Testing whether energies add for a cosh-type well in three-dimensional hyperbolic space

A particle in three-dimensional hyperbolic space of curvature −1 has H = −∇² + V with V = 9 cosh⁴r − 8 sech⁴r (ħ²/2m = 1), where r is the distance from a fixed point. E₀ is its lowest energy. The ground state has no node, so work among radial states. Here ∇²ψ = ψ″ + 2ψ′ coth r, with weight sinh²r. Put y = sech²r ∈ (0, 1], so that y′ = −2y tanh r, tanh²r = 1 − y and V = 9/y² − 8y². Let e₁ and e₂ be the corresponding energies with V replaced by V₁ = 9/y² and by V₂ = −8y². Prove or refute the claim E₀ ≥ e₁ + e₂.

Bounds are rounded outwards (lower ones down, upper ones up). Percentages and bounds on e₁ + e₂ come from the rounded numbers as printed.

Adding the two Hamiltonians counts the kinetic energy twice, so the claim is not automatic. For real W(r), integrating ‖ψ′ + Wψ‖² by parts gives H = A†A + U, with A = d/dr + W and U = V + div W − W², where div W = W′ + 2W coth r. As A†A ≥ 0, H ≥ inf U, and a number lies under U if the difference can be written with no negative term.

For V₁. With W = a tanh r, U = 9/y² + 2a − a² + (a² + a)y, and inf U is largest near a = 5.87. For W = 6 tanh r,
  div W = 12 + 6y and W² = 36 − 36y
  U = 9/y² − 24 + 42y
  y²(U − 117/5) = 9 − 237y²/5 + 42y³ = (y − 3/4)²(78/5 + 42y) + (9/40)(1 − y) ≥ 0
so e₁ ≥ 117/5 = 23.4.

For V₂. With W = (a + by) tanh r, U = 2a − a² + (a² − 2ab + a)y + (2ab − b² + 3b − 8)y² + b²y³, and inf U is largest near a = 1.71 and b = 1.19. For W = (17/10 + 6y/5) tanh r,
  div W = 17/5 + 17y/10 + 18y²/5 and W² = 289/100 + 119y/100 − 66y²/25 − 36y³/25
  U = 51/100 + 51y/100 − 44y²/25 + 36y³/25
  U − 12/25 = 3/100 + 51y/100 − 44y²/25 + 36y³/25 = (36/25)y(y − 11/18)² + (3/100 − y/36) ≥ 0
so e₂ ≥ 12/25 = 0.48.

For V. The state ψ = (sech r)^a has ⟨yⁿ⁺¹⟩/⟨yⁿ⟩ = 2(a + n − 1)/(2a + 2n + 1), and kinetic energy 3a²/(2a + 1). So ⟨H⟩ = 3a²/(2a + 1) + 9(2a − 1)(2a − 3)/(4(a − 3)(a − 2)) − 32a(a − 1)/((2a + 1)(2a + 3)), which has a minimum near a = 7.85, and a = 8 gives E₀ ≤ 192/17 + 117/8 − 1792/323 = 52639/2584 < 20.38.

So E₀ ≤ 20.38 < 23.88 ≤ e₁ + e₂, and the claim is false. Numerically (uncertified) e₁ ≈ 25.486, e₂ ≈ 0.531 and E₀ ≈ 20.157, so the sum is off by 31% of the zero-point energy (19.2).